Testing eleven moments of four fermion modes

The c are fermion operators, and n = c†c. Does any state have these means?
  (a) ⟨n₂⟩ = 0.7, ⟨n₃⟩ = 0.4, ⟨n₁n₂⟩ = 0.45, ⟨n₂n₃⟩ = 0.05, ⟨n₂n₄⟩ = 0, ⟨n₃n₄⟩ = 0.05, ⟨c†₂c₃⟩ = 0.2, ⟨n₂c†₁c₄⟩ = 0.3, ⟨n₃c†₂c₄⟩ = 0.05, ⟨n₄c†₂c₃⟩ = 0.3, ⟨c†₁c†₃c₄c₂⟩ = −0.2
  (b) ⟨n₂⟩ = 0.58, ⟨n₃⟩ = 0.52, ⟨n₁n₂⟩ = 0.28, ⟨n₂n₃⟩ = 0.32, ⟨n₂n₄⟩ = 0.18, ⟨n₃n₄⟩ = 0.28, ⟨c†₂c₃⟩ = −0.04, ⟨n₂c†₁c₄⟩ = 0.12, ⟨n₃c†₂c₄⟩ = −0.16, ⟨n₄c†₂c₃⟩ = 0.22, ⟨c†₁c†₃c₄c₂⟩ = 0.24
  (c) ⟨n₂⟩ = 0.9, ⟨n₃⟩ = 0.1, ⟨n₁n₂⟩ = 0.8, ⟨n₂n₃⟩ = 0.05, ⟨n₂n₄⟩ = 0.05, ⟨n₃n₄⟩ = 0.05, ⟨c†₂c₃⟩ = 0.25, ⟨n₂c†₁c₄⟩ = −0.2, ⟨n₃c†₂c₄⟩ = −0.05, ⟨n₄c†₂c₃⟩ = 0.05, ⟨c†₁c†₃c₄c₂⟩ = 0
  (d) ⟨n₂⟩ = 0.3, ⟨n₃⟩ = 0.7, ⟨n₁n₂⟩ = 0.05, ⟨n₂n₃⟩ = 0.2, ⟨n₂n₄⟩ = 0.05, ⟨n₃n₄⟩ = 0.05, ⟨c†₂c₃⟩ = 0.2, ⟨n₂c†₁c₄⟩ = 0.05, ⟨n₃c†₂c₄⟩ = −0.1, ⟨n₄c†₂c₃⟩ = 0.05, ⟨c†₁c†₃c₄c₂⟩ = −0.15

(a) For A = x₁·c†₁c₂ + x₂·c†₂c₃ + x₃·c†₄c₂ + x₄·c†₄c₃ with real x, every state has ⟨A†A⟩ = xᵀMx ≥ 0 (the G condition). Here Mᵢⱼ is the real part of ⟨Oᵢ†Oⱼ⟩, for the operators O in A. The given means are real, so the adjoint of each operator has the same mean:
  M₁₁ = ⟨n₂⟩ − ⟨n₁n₂⟩; M₁₂ = 0; M₁₃ = −⟨n₂c†₁c₄⟩; M₁₄ = ⟨c†₁c†₃c₄c₂⟩
  M₂₂ = ⟨n₃⟩ − ⟨n₂n₃⟩; M₂₃ = 0; M₂₄ = −⟨n₃c†₂c₄⟩
  M₃₃ = ⟨n₂⟩ − ⟨n₂n₄⟩; M₃₄ = ⟨c†₂c₃⟩ − ⟨n₄c†₂c₃⟩
  M₄₄ = ⟨n₃⟩ − ⟨n₃n₄⟩
With the given numbers, M = [[0.25, 0, −0.3, −0.2], [0, 0.35, 0, −0.05], [−0.3, 0, 0.7, −0.1], [−0.2, −0.05, −0.1, 0.35]]. No principal 2 × 2 minor is negative. Completing squares,
  20xᵀMx = (1/7)(7x₂ − x₄)² + (1/5)(5x₁ − 6x₃ − 4x₄)² + (34/5)(x₃ − x₄)² − (22/7)x₄².

The squared forms are independent, so a negative coefficient makes xᵀMx negative for some x, and no state has these means. For example, A = 2c†₁c₂ + c†₄c₂ + c†₄c₃ demands 5⟨n₂⟩ + ⟨n₃⟩ + 2⟨c†₂c₃⟩ − 4⟨n₁n₂⟩ − ⟨n₂n₄⟩ − ⟨n₃n₄⟩ − 4⟨n₂c†₁c₄⟩ − 2⟨n₄c†₂c₃⟩ + 4⟨c†₁c†₃c₄c₂⟩ ≥ 0, but 5·0.7 + 0.4 + 2·0.2 − 4·0.45 − 0.05 − 4·0.3 − 2·0.3 + 4·(−0.2) = −0.15.

(b) With the given numbers, M = [[0.3, 0, −0.12, 0.24], [0, 0.2, 0, 0.16], [−0.12, 0, 0.4, −0.26], [0.24, 0.16, −0.26, 0.24]]. Completing squares,
  50xᵀMx = (2/5)(5x₂ + 4x₄)² + (3/5)(5x₁ − 2x₃ + 4x₄)² + (1/440)(88x₃ − 41x₄)² − (3441/440)x₄².

No state has these means: A = c†₁c₂ + c†₂c₃ − c†₄c₃ demands ⟨n₂⟩ + 2⟨n₃⟩ − ⟨n₁n₂⟩ − ⟨n₂n₃⟩ − ⟨n₃n₄⟩ + 2⟨n₃c†₂c₄⟩ − 2⟨c†₁c†₃c₄c₂⟩ ≥ 0, but 0.58 + 2·0.52 − 0.28 − 0.32 − 0.28 + 2·(−0.16) − 2·0.24 = −0.06.

(c) With the given numbers, M = [[0.1, 0, 0.2, 0], [0, 0.05, 0, 0.05], [0.2, 0, 0.85, 0.2], [0, 0.05, 0.2, 0.05]]. Completing squares,
  20xᵀMx = 2(x₁ + 2x₃)² + (x₂ + x₄)² + (1/9)(9x₃ + 4x₄)² − (16/9)x₄².

No state has these means: A = c†₁c₂ − c†₂c₃ − c†₄c₂ + 2c†₄c₃ demands 2⟨n₂⟩ + 5⟨n₃⟩ − 4⟨c†₂c₃⟩ − ⟨n₁n₂⟩ − ⟨n₂n₃⟩ − ⟨n₂n₄⟩ − 4⟨n₃n₄⟩ + 2⟨n₂c†₁c₄⟩ + 4⟨n₃c†₂c₄⟩ + 4⟨n₄c†₂c₃⟩ + 4⟨c†₁c†₃c₄c₂⟩ ≥ 0, but 2·0.9 + 5·0.1 − 4·0.25 − 0.8 − 0.05 − 0.05 − 4·0.05 + 2·(−0.2) + 4·(−0.05) + 4·0.05 = −0.2.

(d) With the given numbers, M = [[0.25, 0, −0.05, −0.15], [0, 0.5, 0, 0.1], [−0.05, 0, 0.25, 0.15], [−0.15, 0.1, 0.15, 0.65]]. Completing squares,
  20xᵀMx = (2/5)(5x₂ + x₄)² + (1/5)(5x₁ − x₃ − 3x₄)² + (6/5)(2x₃ + x₄)² + (48/5)x₄².

No square has a negative coefficient, which proves nothing by itself. But the means are those of |1100⟩ + 3|1010⟩ − 2|1001⟩ − 2|0110⟩ − |0101⟩ − |0011⟩ (created in the order of the modes), of squared norm 20.